Bose–Bose mixture on the kagome lattice at filling 1/2 + 1/2

Each site of the infinite kagome lattice (corner-sharing triangles) holds any number of bosons a and b, with n = n_a + n_b. A site has 4 neighbours.
H = −Σ_⟨ij⟩ K_ij + Σ u_i, with K_ij = a_i†a_j + b_i†b_j + h.c. and u = 2n_a(n_a − 1) + 2n_b(n_b − 1) − n_a n_b.
Bound e, the lowest energy per site at mean density ⟨n_a⟩ = 1/2 and ⟨n_b⟩ = 1/2.

Bounds and percentage ranges are rounded outwards (lower ends down, upper ends up). Gaps and other percentages come from the printed numbers.

Anderson's bound writes H as a sum of overlapping cluster Hamiltonians h, each at least its lowest level. A chemical potential handles the density: replacing u by v = u + 3n shifts e by 3. Each h conserves N = Σ n, so small N can be diagonalized (levels at or near the minimum are rounded down, to certified floors). For the tail of large N, h is bounded by a sum of one-site floors, since ±K_ij ≤ n_i + n_j, and minimizing over the composition gives u ≥ ¾n² − 2n.
A bond has h = −K₁₂ + ¼(v₁ + v₂). On |a, b⟩, |ab, 0⟩ (symmetrized) it is [3/2, −2; −2, 5/4]. For N = 0…6 the lowest levels, with their (N_a, N_b), are 0, −0.25 (1, 0), −0.629 (1, 1), −0.567 (2, 1), −0.6302 (2, 2), −0.216 (3, 2), 0.073 (3, 3). For whole n the floor is 0.1875n² − 0.75n ≥ 0.6n − 2.4 on each end, so h ≥ 0.6N − 4.8, which is at least −0.6 from N = 7 on. So e ≥ −3 + 2 × (−0.6302) ≥ −4.261.

Trial states bound e from above. The best Gutzwiller product of one-site states that was found has probabilities P(0), P(1), … ≈ 0.332, 0.403, 0.206, 0.051, 0.007, 0.001, <0.001, … with |⟨a⟩| = 0.69 and |⟨b⟩| = 0.69. From its unrounded amplitudes, on-site energy 0.2372 and hopping −3.7961 give e ≤ −3.558. Products of clusters of 2 sites, holding 1/4 of the bonds, give −3.568.

In the table, a cluster's bonds first have equal weights within a class, each with its share of its ends. Then each u, n_a, n_b and bond gets its own weight. The chemical potential is optimized for every entry. Sectors up to the listed N are certified one by one, on symmetric states, which hold the lowest level by Perron–Frobenius. Gaps from the reweighted bounds to −3.568 are relative to T = 3.79, the size of the hopping energy in the cluster product.
clusters | sites | N ≤ | states in the largest sector | e ≥ (equal) | e ≥ (reweighted) | gap | seconds
bonds | 2 | 18 | 50 | −4.258 | −4.258 | 18% | 0.6
pairs of adjacent bonds | 3 | 11 | 300 | −3.940 | −3.938 | 9.8% | 1
triangles | 3 | 11 | 104 | −3.931 | −3.931 | 9.6% | 0.3

At the optimum the 3-site cluster has N = 2 and 4 with weights 0.50 and 0.50, and P(n) ≈ 0.318, 0.411, 0.227, 0.041, 0.003, <0.001, …, against 0.331, 0.404, 0.207, 0.050, 0.007, 0.001, <0.001, … in the cluster product. Thus −3.931 ≤ e ≤ −3.568, and the Gutzwiller bound is too high by 0.26% to 9.9% of T.

With the hopping scaled by s, using reweighted triangles:
s | e ≥ | Gutzwiller e ≤
1/4 | −1.097 | −0.909
1/2 | −2.002 | −1.720
3/4 | −2.957 | −2.621
5/4 | −4.914 | −4.515
3/2 | −5.902 | −5.483
2 | −7.886 | −7.439
As e is concave in s, the true hopping energy at s = 1 is at least (−7.886 + 3.568)/1 = −4.318 and at most (−3.568 + 1.097)/0.75 < −3.294.